Testing eight moments of four fermion modes

The c are fermion operators, and n = c†c. Does any state have these means?
  (a) ⟨n₂⟩ = 0.5, ⟨n₄⟩ = 0.05, ⟨n₁n₂⟩ = 0.45, ⟨n₃n₄⟩ = 0, ⟨c†₁c₂⟩ = 0.15, ⟨c†₃c₄⟩ = −0.15, ⟨n₂c†₃c₄⟩ = 0, ⟨c†₁c†₄c₃c₂⟩ = −0.05
  (b) ⟨n₂⟩ = 0.5, ⟨n₄⟩ = 0.1, ⟨n₁n₂⟩ = 0.1, ⟨n₃n₄⟩ = 0, ⟨c†₁c₂⟩ = −0.4, ⟨c†₃c₄⟩ = −0.2, ⟨n₂c†₃c₄⟩ = −0.2, ⟨c†₁c†₄c₃c₂⟩ = 0.2
  (c) ⟨n₂⟩ = 0.55, ⟨n₄⟩ = 0.05, ⟨n₁n₂⟩ = 0.15, ⟨n₃n₄⟩ = 0, ⟨c†₁c₂⟩ = 0.45, ⟨c†₃c₄⟩ = −0.15, ⟨n₂c†₃c₄⟩ = −0.15, ⟨c†₁c†₄c₃c₂⟩ = 0
  (d) ⟨n₂⟩ = 0.25, ⟨n₄⟩ = 1, ⟨n₁n₂⟩ = 0.05, ⟨n₃n₄⟩ = 0.8, ⟨c†₁c₂⟩ = 0.25, ⟨c†₃c₄⟩ = 0.35, ⟨n₂c†₃c₄⟩ = 0.05, ⟨c†₁c†₄c₃c₂⟩ = −0.05

(a) For A = x₁ + x₂·c†₁c₂ + x₃·n₂ + x₄·c†₃c₄ with real x, every state has ⟨A†A⟩ = xᵀMx ≥ 0 (the G condition). Here Mᵢⱼ is the real part of ⟨Oᵢ†Oⱼ⟩, for the operators O in A. The given means are real, so the adjoint of each operator has the same mean:
  M₁₁ = 1; M₁₂ = ⟨c†₁c₂⟩; M₁₃ = ⟨n₂⟩; M₁₄ = ⟨c†₃c₄⟩
  M₂₂ = ⟨n₂⟩ − ⟨n₁n₂⟩; M₂₃ = 0; M₂₄ = ⟨c†₁c†₄c₃c₂⟩
  M₃₃ = ⟨n₂⟩; M₃₄ = ⟨n₂c†₃c₄⟩
  M₄₄ = ⟨n₄⟩ − ⟨n₃n₄⟩
With the given numbers, M = [[1, 0.15, 0.5, −0.15], [0.15, 0.05, 0, −0.05], [0.5, 0, 0.5, 0], [−0.15, −0.05, 0, 0.05]]. No principal 2 × 2 minor is negative. Completing squares,
  20xᵀMx = 10(x₁ + x₃)² + (3x₁ + x₂ − x₄)² + x₁².

No square has a negative coefficient, which proves nothing by itself. But the means are those of 3|1100⟩ + 3|1010⟩ − |1001⟩ + |0110⟩ (created in the order of the modes), of squared norm 20.

(b) With the given numbers, M = [[1, −0.4, 0.5, −0.2], [−0.4, 0.4, 0, 0.2], [0.5, 0, 0.5, −0.2], [−0.2, 0.2, −0.2, 0.1]]. Completing squares,
  10xᵀMx = (−2x₁ + 2x₂ + x₄)² + (1/6)(6x₁ + 5x₃)² + (1/30)(5x₃ − 12x₄)² − (24/5)x₄².

The squared forms are independent, so a negative coefficient makes xᵀMx negative for some x, and no state has these means. For example, A = 1 − n₂ + c†₁c₂ − 2c†₃c₄ demands 1 + 4⟨n₄⟩ + 2⟨c†₁c₂⟩ − 4⟨c†₃c₄⟩ − ⟨n₁n₂⟩ − 4⟨n₃n₄⟩ + 4⟨n₂c†₃c₄⟩ − 4⟨c†₁c†₄c₃c₂⟩ ≥ 0, but 1 + 4·0.1 + 2·(−0.4) − 4·(−0.2) − 0.1 + 4·(−0.2) − 4·0.2 = −0.3.

(c) With the given numbers, M = [[1, 0.45, 0.55, −0.15], [0.45, 0.4, 0, 0], [0.55, 0, 0.55, −0.15], [−0.15, 0, −0.15, 0.05]]. Completing squares,
  20xᵀMx = (1/8)(9x₁ + 8x₂)² + (−3x₁ − 3x₃ + x₄)² + 2(x₁ + x₃)² − (9/8)x₁².

No state has these means: A = 1 − n₂ − c†₁c₂ demands 1 − 2⟨c†₁c₂⟩ − ⟨n₁n₂⟩ ≥ 0, but 1 − 2·0.45 − 0.15 = −0.05.

(d) With the given numbers, M = [[1, 0.25, 0.25, 0.35], [0.25, 0.2, 0, −0.05], [0.25, 0, 0.25, 0.05], [0.35, −0.05, 0.05, 0.2]]. Completing squares,
  20xᵀMx = (1/4)(5x₁ + 4x₂ − x₄)² + (1/5)(5x₁ + 5x₃ + x₄)² + (1/140)(35x₁ + 29x₄)² − (86/35)x₄².

No state has these means: A = 1 − n₂ − c†₁c₂ − 2c†₃c₄ demands 1 + 4⟨n₄⟩ − 2⟨c†₁c₂⟩ − 4⟨c†₃c₄⟩ − ⟨n₁n₂⟩ − 4⟨n₃n₄⟩ + 4⟨n₂c†₃c₄⟩ + 4⟨c†₁c†₄c₃c₂⟩ ≥ 0, but 1 + 4 − 2·0.25 − 4·0.35 − 0.05 − 4·0.8 + 4·0.05 + 4·(−0.05) = −0.15.